Checking a proposed bound for a compass model in a field on a graph of six sites and seven bonds

Each site has a spin ½ with Pauli matrices X, Y, Z, and a string is a product of these. A bound on the lowest eigenvalue E₀ is claimed by adding the numbered lines. Is the proof sound, and is the claim true?
  (a) H = 2Z₁Z₂ + X₂X₃ + Y₂Y₄ + Z₃Z₄ + 2Y₃Y₅ + 2X₄X₅ + X₄X₆ − 2Z₁ − Z₂ − Z₃ − Z₄ − Z₅ − 2Z₆
    (1) 2Z₁Z₂ − 2Z₁ − Z₂ ≥ −3, as the strings commute, and their product keeps the three terms from all being negative
    (2) Z₃Z₄ − Z₃ − Z₄ ≥ −1, as one term is frustrated
    (3) X₂X₃ + Y₂Y₄ ≥ −√2, as these anticommute
    (4) 2X₄X₅ − Z₅ + 2Y₃Y₅ ≥ −3, as these anticommute
    (5) X₄X₆ − 2Z₆ ≥ −√5, as these anticommute
    Claim: E₀ ≥ −7 − √2 − √5
  (b) H = −3Y₁Y₂ − 3X₂X₃ − 3Z₂Z₄ − Y₃Y₄ + Z₃Z₅ + X₄X₅ − 3X₄X₆ − X₁ − 2X₂ − 2X₃ − X₄ − X₅ − 2X₆
    (1) X₄X₅ − X₄ − X₅ ≥ −1, as one term is frustrated
    (2) −X₁ ≥ −1
    (3) −2X₂ − 3Y₁Y₂ − 3X₂X₃ − 3Z₂Z₄ ≥ −√31, as these anticommute
    (4) −2X₃ + Z₃Z₅ ≥ −√5, as these anticommute
    (5) −Y₃Y₄ − 3X₄X₆ ≥ −√10, as these anticommute
    (6) −2X₆ ≥ −2
    Claim: E₀ ≥ −4 − √5 − √10 − √31
  (c) H = −2X₁X₂ − 3Z₂Z₃ − 2Y₂Y₄ − 2X₃X₄ − 2X₃X₅ − Y₄Y₅ − 3Z₄Z₆ − Y₁ − 2Y₂ − 2Y₃ − Y₄ − Y₅ − 2Y₆
    (1) −Y₁ ≥ −1
    (2) −2X₁X₂ − 2Y₂ ≥ −2√2, as these anticommute
    (3) −3Z₂Z₃ − 2Y₃ − 2X₃X₅ ≥ −√17, as these anticommute
    (4) −2X₃X₄ − Y₄ − 2Y₂Y₄ − 3Z₄Z₆ ≥ −3√2, as these anticommute
    (5) −Y₅ ≥ −1
    (6) −Y₄Y₅ ≥ −1
    (7) −2Y₆ ≥ −2
    Claim: E₀ ≥ −5 − 5√2 − √17

Proved bounds are rounded outwards (lower ones down, upper ones up). Percentages come from the rounded numbers as printed.

(a) Line by line:
(1) (Z₁Z₂)(−Z₁) = −Z₂, so when the first two terms are negative the third is positive. The cheapest term to give up leaves −3.
(2) (Z₃Z₄)(−Z₃) = −Z₄, so when the first two terms are negative the third is positive. The cheapest term to give up leaves −1.
(3) (X₂X₃ + Y₂Y₄)² = 2, so the minimum is −√2.
(4) (2X₄X₅ − Z₅ + 2Y₃Y₅)² = 9, so the minimum is −3.
(5) (X₄X₆ − 2Z₆)² = 5, so the minimum is −√5.
The left sides add up to H. So the proof is sound, and E₀ ≥ −7 − √2 − √5 ≥ −10.6503.

For an upper bound, take these blocks side by side (unnormalized, with Z = 1 on ↑):
  |↑↑⟩ + 4|↑↓⟩ on sites 1 and 2, with ⟨Z₁⟩ = 1, ⟨X₂⟩ = 8/17, ⟨Y₂⟩ = 0, ⟨Z₂⟩ = ⟨Z₁Z₂⟩ = −15/17
  5|↑↑↑⟩ + 4|↑↑↓⟩ − 4|↑↓↑⟩ − 3|↑↓↓⟩ − 4|↓↑↑⟩ + |↓↑↓⟩ + |↓↓↑⟩ on sites 3, 4 and 5, with ⟨X₃⟩ = −10/21, ⟨Z₃⟩ = 4/7, ⟨X₄⟩ = −6/7, ⟨Y₄⟩ = ⟨Z₃Z₄⟩ = 0, ⟨Z₄⟩ = ⟨Z₅⟩ = 8/21, ⟨Y₃Y₅⟩ = −4/7, ⟨X₄X₅⟩ = −5/7
  5|↑⟩ + |↓⟩ on site 6, with ⟨X₆⟩ = 5/13, ⟨Z₆⟩ = 12/13
A term's mean is the product of its parts' means in the blocks. This gives ⟨H⟩ = 2·(−15/17) + (8/17)·(−10/21) + 2·(−4/7) + 2·(−5/7) + (−6/7)·(5/13) − 2 + 15/17 − 4/7 − 8/21 − 8/21 − 2·(12/13) = −6091/663 ≤ −9.1870.

Hence −10.6503 ≤ E₀ ≤ −9.1870, a gap of 16% of the trial energy's depth below the spectrum's mean (at 0). Numerically (uncertified) E₀ ≈ −9.6103, so the lower bound has 71% of the slack.

(b) Line by line:
(1) (X₄X₅)(−X₄) = −X₅, so when the first two terms are negative the third is positive. The cheapest term to give up leaves −1.
(2) (−X₁)² = 1, so the minimum is −1.
(3) X₂ and X₂X₃ commute, and leave the cross term 2(−2X₂)(−3X₂X₃) = 12X₃. The square is 31 + 12X₃, so the minimum is −√43, not −√31.
(4) (−2X₃ + Z₃Z₅)² = 5, so the minimum is −√5.
(5) (−Y₃Y₄ − 3X₄X₆)² = 10, so the minimum is −√10.
(6) (−2X₆)² = 4, so the minimum is −2.
The left sides add up to H. With line (3) corrected, the argument proves only E₀ ≥ −1 − 1 − √43 − √5 − √10 − 2 = −4 − √5 − √10 − √43 ≥ −15.9558, against the claimed −4 − √5 − √10 − √31 ≈ −14.9661.

For an upper bound, start from the state with X₁ = X₂ = X₃ = X₄ = X₅ = X₆ = 1. With c = cos θ and s = sin θ, U = exp(iθG/2) has U†PU = cP + i·sPG if P anticommutes with G. Apply U in turn for
  G = Z₁Y₂, c₁ = 15/17, s₁ = −8/17
  G = Z₂Y₄, c₂ = 24/25, s₂ = 7/25
Only products of the fixed strings have nonzero means in the starting state, so ⟨Y₁Y₂⟩ = −s₁c₂ = 192/425, ⟨X₂X₃⟩ = ⟨X₂⟩ = c₁c₂ = 72/85, ⟨Z₂Z₄⟩ = s₂ = 7/25, ⟨Y₃Y₄⟩ = ⟨Z₃Z₅⟩ = 0, ⟨X₄X₅⟩ = ⟨X₄X₆⟩ = ⟨X₄⟩ = c₂ = 24/25, ⟨X₁⟩ = c₁ = 15/17, ⟨X₃⟩ = ⟨X₅⟩ = ⟨X₆⟩ = 1. This gives ⟨H⟩ = −3·(192/425) − 3·(72/85) − 3·(7/25) + 24/25 − 3·(24/25) − 15/17 − 2·(72/85) − 2 − 24/25 − 1 − 2 = −6457/425 ≤ −15.1929. That is below the claimed bound, so the claim is false.

Hence −15.9558 ≤ E₀ ≤ −15.1929, a gap of 5.0% of the trial energy's depth below the spectrum's mean (at 0). Numerically E₀ ≈ −15.3840, so the lower bound has 75% of the slack.

(c) Line by line:
(1) (−Y₁)² = 1, so the minimum is −1.
(2) (−2X₁X₂ − 2Y₂)² = 8, so the minimum is −2√2.
(3) (−3Z₂Z₃ − 2Y₃ − 2X₃X₅)² = 17, so the minimum is −√17.
(4) Y₄ and Y₂Y₄ commute, and leave the cross term 2(−Y₄)(−2Y₂Y₄) = 4Y₂. The square is 18 + 4Y₂, so the minimum is −√22, not −3√2.
(5) (−Y₅)² = 1, so the minimum is −1.
(6) (−Y₄Y₅)² = 1, so the minimum is −1.
(7) (−2Y₆)² = 4, so the minimum is −2.
The left sides add up to H. With line (4) corrected, the argument proves only E₀ ≥ −1 − 2√2 − √17 − √22 − 1 − 1 − 2 = −5 − 2√2 − √17 − √22 ≥ −16.6420, against the claimed −5 − 5√2 − √17 ≈ −16.1942.

For an upper bound, start from the state with Y₁ = Y₂ = Y₃ = Y₄ = Y₅ = Y₆ = 1. Apply U in turn for
  G = Z₄X₆, c₁ = 15/17, s₁ = −8/17
  G = X₂Z₃, c₂ = 15/17, s₂ = −8/17
  G = Z₃X₅, c₃ = 12/13, s₃ = 5/13
  G = X₁Z₂, c₄ = 12/13, s₄ = 5/13
Then ⟨X₁X₂⟩ = c₂s₄ = 75/221, ⟨Z₂Z₃⟩ = −s₂ = 8/17, ⟨Y₂Y₄⟩ = c₁c₂c₄ = 2700/3757, ⟨X₃X₄⟩ = 0, ⟨X₃X₅⟩ = c₂s₃ = 75/221, ⟨Y₄Y₅⟩ = c₁c₃ = 180/221, ⟨Z₄Z₆⟩ = −s₁ = 8/17, ⟨Y₁⟩ = c₄ = 12/13, ⟨Y₂⟩ = c₂c₄ = 180/221, ⟨Y₃⟩ = c₂c₃ = 180/221, ⟨Y₄⟩ = ⟨Y₆⟩ = c₁ = 15/17, ⟨Y₅⟩ = c₃ = 12/13. This gives ⟨H⟩ = −2·(75/221) − 3·(8/17) − 2·(2700/3757) − 2·(75/221) − 180/221 − 3·(8/17) − 12/13 − 2·(180/221) − 2·(180/221) − 15/17 − 12/13 − 2·(15/17) ≤ −14.1839. That does not contradict the claim.

On any set of mutually anticommuting strings P, Σ⟨P⟩² ≤ 1, because the operator Σ⟨P⟩P has the mean Σ⟨P⟩² and squares to that same number. These inequalities can be added with weights. The weighted sets
  1 × {X₁X₂, Y₁}
  2 × {X₁X₂, Z₂Z₃, Y₂}
  1 × {X₁X₂, Z₂Z₃, Y₂Y₄}
  2 × {Z₂Z₃, X₃X₅, Y₃}
  1 × {X₃X₅, Y₅}
  1 × {X₃X₄, Y₄Y₅, Z₄Z₆}
  1 × {X₃X₄, Z₄Z₆, Y₄}
  1 × {Y₂Y₄, X₃X₄, Z₄Z₆}
  2 × {Z₄Z₆, Y₆}
add up to 4⟨X₁X₂⟩² + 5⟨Z₂Z₃⟩² + 2⟨Y₂Y₄⟩² + 3⟨X₃X₄⟩² + 3⟨X₃X₅⟩² + ⟨Y₄Y₅⟩² + 5⟨Z₄Z₆⟩² + ⟨Y₁⟩² + 2⟨Y₂⟩² + 2⟨Y₃⟩² + ⟨Y₄⟩² + ⟨Y₅⟩² + 2⟨Y₆⟩² ≤ 12. By Cauchy–Schwarz, with each squared coupling divided by its coefficient in that sum,
  ⟨H⟩² ≤ 12·(4/4 + 9/5 + 4/2 + 4/3 + 4/3 + 1 + 9/5 + 1 + 4/2 + 4/2 + 1 + 1 + 4/2) = 1156/5,
so E₀ ≥ −34√5/5 ≥ −15.2053. The claim is true, though its proof was not sound.

Hence −15.2053 ≤ E₀ ≤ −14.1839, a gap of 7.2% of the trial energy's depth below the spectrum's mean (at 0). Numerically E₀ ≈ −14.5520, so the lower bound has 64% of the slack.